Bosons with three-body repulsion on the square–octagon lattice at filling 1

Each site of the infinite square–octagon lattice (the 4.8.8 tiling, whose squares are joined by link bonds) holds any number of bosons, n = b†b. A site has 2 square bonds and 1 link bond.
H = −Σ_square K_ij − ¼ Σ_link K_ij + Σ u_i, with K_ij = b_i†b_j + h.c. and u = −n(n − 1) + (4/3)n(n − 1)(n − 2).
Bound e, the lowest energy per site at mean density ⟨n⟩ = 1.

Bounds and percentage ranges are rounded outwards (lower ends down, upper ends up), and the tail's coefficients down. Gaps and other percentages come from the printed numbers.

Anderson's bound writes H as a sum of overlapping cluster Hamiltonians h, each at least its lowest level. A chemical potential handles the density: replacing u by v = u + 2.5n shifts e by 2.5. Each h conserves N = Σ n, so small N can be diagonalized (levels at or near the minimum are rounded down, to certified floors). For the tail of large N, h is bounded by a sum of one-site floors, since ±K_ij ≤ n_i + n_j.
A square bond has h = −K₁₂ + (4/9)(v₁ + v₂). On |1, 1⟩, |2, 0⟩ (symmetrized) it is [20/9, −2; −2, 4/3]. For N = 0…4 the lowest levels are 0, 0.111, −0.2711, −0.229, 0.188. For whole n the floor is (16/27)n³ − (20/9)n² + (47/27)n ≥ 2n − 43/9 on each end, so h ≥ 2N − 86/9, which is at least 0.4444 from N = 5 on.
A link bond has 1/4 times the h of a square bond.
So e ≥ −2.5 − 0.2711 + 1/2 × (−0.0678) ≥ −2.805.

For the star of bonds around a site, let h be 0.53u + 1.3n at the centre, plus the mean of 0.41u + 1.1n − K over its 2 square neighbours, plus 0.06u + 0.12n − 0.125K for its link neighbour. For N = 0…7 the lowest levels are 0, 0.054, −0.038, −0.098, −0.1347, −0.13, −0.074, 0.094, and none is below 0.415 from there to N = 10. For whole n the floor is (53/75)n³ − 2.65n² + 2.1183n ≥ n − 2.7101 on the centre, (41/150)n³ − 1.025n² + (481/600)n ≥ n − 2.44 on each of 2 tips and 0.08n³ − 0.3n² + 0.215n ≥ n − 2.895 on one tip, so h ≥ N − 10.4851, which is at least 0.5149 from N = 11 on. The stars add up to H with u replaced by u + 2.52n, so e ≥ −2.52 − 0.1347 ≥ −2.655.

Trial states bound e from above. The best Gutzwiller product of one-site states that was found has probabilities P(0), P(1), … ≈ 0.331, 0.372, 0.264, 0.032, 0.001, <0.001, … with |⟨b⟩| = 0.96. From its unrounded amplitudes, on-site energy −0.45 and hopping −2.089 give e ≤ −2.539. Products of clusters of 2 sites, holding 1/2 of the square bonds, give −2.555. Those of 4 sites, holding all the square bonds, give −2.588.

In the table, a cluster's bonds first have equal weights within a class, each with its share of its ends. Then each u, n and bond gets its own weight. The chemical potential is optimized for every entry. Sectors up to the listed N (lower for a row's smaller clusters) are certified one by one, on symmetric states, which hold the lowest level by Perron–Frobenius. A double star is a bond and every bond that touches it. 'With all neighbours' adds every adjacent site, and all bonds among them. An asterisk means that the tail's floor is reached, so a higher N could do better. Gaps from the reweighted bounds to −2.588 are relative to T = 2.12, the size of the hopping energy in the cluster product.
clusters | sites | N ≤ | states in the largest sector | e ≥ (equal) | e ≥ (reweighted) | gap | seconds
bonds | 2, 2 | 24 | 13 | −2.805 | −2.805 | 10% | 0.2
stars | 4 | 10 | 161 | −2.655 | −2.655 | 3.2% | 0.3
4-rings + link bonds | 4, 2 | 10 | 47 | −2.670 | −2.663 | 3.5% | 0.2
double stars | 6, 6 | 18 | 16852 | −2.635 | −2.626 | 1.8% | 20
bonds with all neighbours | 6, 6 | 15 | 7752 | −2.630 | −2.622* | 1.6% | 6

For the bonds with all neighbours, leaving the weights of n, of u or of the bonds unoptimized gives −2.629, −2.628 or −2.630. With all weights free, also making equivalent sites agree on every P(n) up to n = 4 adds nothing visible. Thus −2.622 ≤ e ≤ −2.588, and the Gutzwiller bound is too high by 2.3% to 4.0% of T.

With the hopping scaled by s, using reweighted stars:
s | e ≥ | Gutzwiller e ≤ | its largest |⟨b⟩|
1/4 | −1.163 | −1.098 | 0.78
1/2 | −1.604 | −1.528 | 0.92
3/4 | −2.119 | −2.023 | 0.95
5/4 | −3.199 | −3.065 | 0.97
3/2 | −3.749 | −3.599 | 0.98
2 | −4.854 | −4.677 | 0.98
As e is concave in s, the true hopping energy at s = 1 is at least (−4.854 + 2.588)/1 = −2.266 and at most (−2.588 + 1.604)/0.5 = −1.968.